A ladder of bounds on the lowest ¹A₁, ³A₁ and ³B₂ levels of BH₂⁵⁺ (isosceles triangle with apex angle 90°, R = 2 bohr)

Two electrons move in the continuum around fixed nuclei: H(1) and H(2) are each a distance R from B, at an angle of 90°, where R = 2. In atomic units Ĥ = h₁ + h₂ + 1/r₁₂, with h = −∇²/2 − 1/r_H(1) − 5/r_B − 1/r_H(2). Energies omit the nuclear repulsion, 2·5/2 + 1/2.828 ≈ 5.354. The point group is C2v, with H(1) at (0, 1.41, −1.01), B at (0, 0, 0.40) and H(2) at (0, −1.41, −1.01). In each of the sectors ¹A₁ (totally symmetric), ³A₁ and ³B₂ (transforming like y), the levels are E₀ ≤ E₁ ≤ …, with each multiplet counted once. Enclose E₀.

Bounds are rounded outwards (lower ones and ρ down, upper ones up). Percentage gaps come from the printed numbers.

The simplest bound unites the centres. With the hydrogen-like g_A = −∇²/2 − 7/r_A, h = (1/7)g_H(1) + (5/7)g_B + (1/7)g_H(2), so dropping the repulsion and filling each g's shells gives at least −49 for singlets (1s²) and −30.625 for triplets (1s 2s). The states of h below −1.13 are counted by the eigenvalues above 1 of its Birman–Schwinger kernel. Expanding that in 1950 Sturmians, with a bound on the rest, shows that eigenvalue number 31 is at most 0.964, so there are only 30: 13×a₁ + 7×b₂ + 7×b₁ + 3×a₂. Gaussian orbitals |i⟩ approximate those, and 7×a₁ + 4×b₂ + 3×b₁ + a₂ more allow for correlation. Bounds on their residuals prove h ≥ Σ eᵢ|i⟩⟨i| − 1.13(1 − P), where P projects on all 45. These are the main ones used below, with their radius about the centre of charge, their mean inverse distance from each kind of centre (which shows where they sit) and their e:

orbital | √⟨r²⟩ | ⟨1/r_H(1)⟩ | ⟨1/r_B⟩ | e
1a₁ | 0.530 | 0.50 | 5.00 | −13.507
2a₁ | 1.08 | 0.65 | 1.19 | −4.382
1b₂ | 1.16 | 0.56 | 1.21 | −4.190
3a₁ | 1.4 | 0.41 | 1.28 | −3.938
2b₂ | 1.9 | 0.85 | 0.66 | −2.846
4a₁ | 1.9 | 0.79 | 0.72 | −2.722
5a₁ | 1.9 | 0.55 | 0.60 | −2.385
3b₂ | 2.4 | 0.39 | 0.60 | −2.123
4b₂ | 2.7 | 0.48 | 0.47 | −1.611

¹A₁ has 20·21/2 (a₁⊗a₁) + 11·12/2 (b₂⊗b₂) + 10·11/2 (b₁⊗b₁) + 4·5/2 (a₂⊗a₂) = 341 configurations. ³A₁ has 20·19/2 (a₁⊗a₁) + 11·10/2 (b₂⊗b₂) + 10·9/2 (b₁⊗b₁) + 4·3/2 (a₂⊗a₂) = 296 configurations. ³B₂ has 20·11 (a₁⊗b₂) + 10·4 (b₁⊗a₂) = 260 configurations. Without repulsion a configuration has its bare energy, the sum of its e. A state with an electron outside P is only known to lie above −13.507 − 1.13 = −14.637, a ceiling on every bound from these orbitals. Bazley's projection restores part of the repulsion: by Cauchy–Schwarz, 1/r₁₂ is at least the operator that is (Q r₁₂ Q)⁻¹ on a set Q of configurations and 0 elsewhere, so that replacement lowers every level.

Alone in Q, a configuration is lifted by 1/⟨r₁₂⟩, which is less than its true ⟨1/r₁₂⟩, while the others stay at their bare energies. The lowest few are:

sector | configuration | bare | ⟨r₁₂⟩ | bare + 1/⟨r₁₂⟩ | ⟨1/r₁₂⟩
¹A₁ | (1a₁)² | −13.507 − 13.507 = −27.014 | 0.4374 | −24.73 | 3.13
¹A₁ | 1a₁ 2a₁ | −13.507 − 4.382 = −17.889 | 1.177 | −17.04 | 1.17
¹A₁ | 1a₁ 3a₁ | −13.507 − 3.938 = −17.445 | 1.104 | −16.54 | 1.26
¹A₁ | 1a₁ 4a₁ | −13.507 − 2.722 = −16.229 | 2.022 | −15.73 | 0.707
³A₁ | 1a₁ 2a₁ | −13.507 − 4.382 = −17.889 | 1.211 | −17.06 | 0.996
³A₁ | 1a₁ 3a₁ | −13.507 − 3.938 = −17.445 | 1.141 | −16.57 | 1.05
³A₁ | 1a₁ 4a₁ | −13.507 − 2.722 = −16.229 | 2.033 | −15.74 | 0.633
³A₁ | 1a₁ 5a₁ | −13.507 − 2.385 = −15.892 | 1.942 | −15.38 | 0.599
³B₂ | 1a₁ 1b₂ | −13.507 − 4.190 = −17.697 | 1.114 | −16.80 | 1.10
³B₂ | 1a₁ 2b₂ | −13.507 − 2.846 = −16.353 | 1.940 | −15.84 | 0.632
³B₂ | 1a₁ 3b₂ | −13.507 − 2.123 = −15.630 | 2.184 | −15.17 | 0.575
³B₂ | 1a₁ 4b₂ | −13.507 − 1.611 = −15.118 | 2.627 | −14.74 | 0.466

With Q made of all configurations of the lowest orbitals (36 s in all), each sector's first two levels are bounded as follows:

orbitals | size of Q in ¹A₁ | E₀ ≥ | E₁ ≥ | size of Q in ³A₁ | E₀ ≥ | E₁ ≥ | size of Q in ³B₂ | E₀ ≥ | E₁ ≥
1 | 1 | −24.728 | −17.889 | 0 | −17.889 | −17.445 | 0 | −17.697 | −16.353
2 | 3 | −24.698 | −17.445 | 1 | −17.445 | −17.064 | 0 | −17.697 | −16.353
3 | 4 | −24.696 | −17.445 | 1 | −17.445 | −17.064 | 2 | −16.797 | −16.353
4 | 5 | −24.693 | −17.445 | 1 | −17.445 | −17.064 | 2 | −16.797 | −16.353
6 | 10 | −24.660 | −17.020 | 4 | −17.064 | −16.553 | 6 | −16.777 | −15.796
9 | 21 | −24.646 | −16.983 | 12 | −17.034 | −16.549 | 10 | −16.776 | −15.795
13 | 34 | −24.640 | −16.974 | 21 | −17.028 | −16.546 | 21 | −16.757 | −15.794
30 | 153 | −24.621 | −16.963 | 123 | −17.020 | −16.512 | 112 | −16.747 | −15.772
37 | 233 | −24.548 | −16.930 | 196 | −16.997 | −16.480 | 184 | −16.723 | −15.746
45 | 341 | −24.234 | −16.878 | 296 | −16.975 | −16.448 | 260 | −16.695 | −15.732

For a normalized ψ of K symmetrized correlated Gaussians, λ = ⟨Ĥ⟩ is an upper bound and r = (Ĥ − λ)ψ is the residual. If λ < ρ ≤ E₁, then (Ĥ − E₀)(Ĥ − ρ) ≥ 0, which gives Temple's E₀ ≥ λ − ‖r‖²/(ρ − λ). Even with half its kinetic energy, h is certified to stay above −29. So with T the electrons' kinetic energy and any s > 0, Ĥ + c ≥ (T + s)/2 for c = 58 + s/2. Dividing the product by Ĥ + c discounts the residual's short wavelengths, and gives the weighted bound E₀ ≥ λ − μ(ρ + c)/(ρ − λ) for a certified μ ≥ 2⟨r|(T + s)⁻¹|r⟩. Both norms are rounded up far enough to cover the rounding of λ.

¹A₁ has ρ = −16.878, s = 20 and c = 68:

K | λ | ‖r‖² | μ | Temple's bound | weighted bound | seconds
1 | −21.811 | 339 | 3.72 | −90.6 | −60.363 | 0.09
2 | −23.506 | 299 | 1.10 | −68.7 | −31.991 | 0.1
4 | −23.914 | 187 | 0.260 | −50.5 | −25.804 | 0.3
8 | −24.019 | 97.7 | 0.0328 | −37.8 | −24.254 | 0.6
16 | −24.0313 | 30.2 | 0.00226 | −28.26 | −24.0475 | 1.3
32 | −24.032189 | 11.1 | 0.000136 | −25.59 | −24.033161 | 3.0
64 | −24.0322388 | 4.13 | 5.54×10⁻⁶ | −24.610 | −24.0322784 | 8.0

In the last row ρ − λ = 7.1542388, so the weighted bound subtracts 5.54×10⁻⁶·51.122/7.1542388 ≤ 0.0000396.

³A₁ has ρ = −16.448, s = 20 and c = 68:

K | λ | ‖r‖² | μ | Temple's bound | weighted bound | seconds
4 | −16.848 | 87.8 | 0.0773 | −236.4 | −26.811 | 0.3
8 | −16.913 | 60.3 | 0.0570 | −146.6 | −23.233 | 0.6
16 | −16.952 | 45.9 | 0.0167 | −108.1 | −18.661 | 1.3
32 | −16.961 | 19.9 | 0.00231 | −55.8 | −17.194 | 3.0
64 | −16.9622 | 9.03 | 0.000235 | −34.6 | −16.9858 | 8.0
128 | −16.96232 | 3.72 | 2.15×10⁻⁵ | −24.20 | −16.96448 | 24
256 | −16.962336 | 2.85 | 4.79×10⁻⁶ | −22.51 | −16.962817 | 78

In the last row ρ − λ = 0.514336, so the weighted bound subtracts 4.79×10⁻⁶·51.552/0.514336 ≤ 0.000481.

³B₂ has ρ = −15.732, s = 20 and c = 68:

K | λ | ‖r‖² | μ | Temple's bound | weighted bound | seconds
2 | −16.122 | 178 | 0.802 | −472.6 | −123.607 | 0.09
4 | −16.518 | 128 | 0.241 | −179.4 | −32.545 | 0.2
8 | −16.635 | 55.4 | 0.0602 | −78.0 | −20.120 | 0.5
16 | −16.674 | 32.6 | 0.00991 | −51.3 | −17.224 | 1.0
32 | −16.6796 | 13.0 | 0.00115 | −30.4 | −16.7431 | 2.5
64 | −16.68019 | 5.31 | 9.37×10⁻⁵ | −22.29 | −16.68536 | 6.5
128 | −16.680234 | 3.08 | 1.40×10⁻⁵ | −19.93 | −16.681006 | 21

In the last row ρ − λ = 0.948234, so the weighted bound subtracts 1.40×10⁻⁵·52.268/0.948234 ≤ 0.000772.

Here are the lower bounds together. In brackets is each one's gap to the best upper bound, relative to the ionization energy (the ion's ground energy, from a separate trial function, less this level's upper bound: −13.500 + 24.032 = 10.532 for ¹A₁, −13.500 + 16.962 = 3.462 for ³A₁, −13.500 + 16.680 = 3.180 for ³B₂).

method | ¹A₁ | ³A₁ | ³B₂
united centres | −49 (237%) | −30.625 (395%) | −30.625 (439%)
bare | −27.014 (28%) | −17.889 (27%) | −17.697 (32%)
Bazley, one configuration | −24.728 (6.6%) | −17.445 (14%) | −16.800 (3.8%)
Bazley, 45 orbitals | −24.234 (1.9%) | −16.975 (0.37%) | −16.695 (0.46%)
Temple | −24.610 (5.5%) | −22.51 (160%) | −19.93 (102%)
weighted | −24.0322784 (0.00038%) | −16.962817 (0.014%) | −16.681006 (0.024%)
E₀ ∈ | [−24.0322784, −24.0322388] | [−16.962817, −16.962336] | [−16.681006, −16.680234]

³A₁ − ¹A₁ is in [7.0694218, 7.0699424], and the first row whose bound on ³A₁ proves that order is "bare". ³B₂ − ¹A₁ is in [7.3512328, 7.3520444], and the first row whose bound on ³B₂ proves that order is "bare". Adding at least 5.353 for the centres puts ¹A₁ above −18.680, at least 3.292 above separated ground-state B³⁺ + H⁺ + H⁺ (at most −(5 − 5/16)² ≤ −21.972, by a screened 1s² trial function). Adding at least 5.353 for the centres puts ³A₁ above −11.610, at least 1.390 above separated ground-state B⁴⁺ + H + H⁺ (−25/2 − 1/2 = −13). The lowest triplet is ³A₁, as the same methods give ³B₂ ≥ −16.681006, ³B₁ ≥ −16.523 and ³A₂ ≥ −15.225. The last trial functions have these means, which are not bounds (Σ runs over the electrons, and equivalent centres are averaged):

state | kinetic energy | r₁₂ | 1/r₁₂ | Σ1/r_H(1) | Σ1/r_B
¹A₁ | 22.027 | 0.483 | 2.814 | 1.001 | 9.374
³A₁ | 14.497 | 1.41 | 0.847 | 1.189 | 5.986
³B₂ | 14.438 | 1.34 | 0.916 | 1.119 | 5.959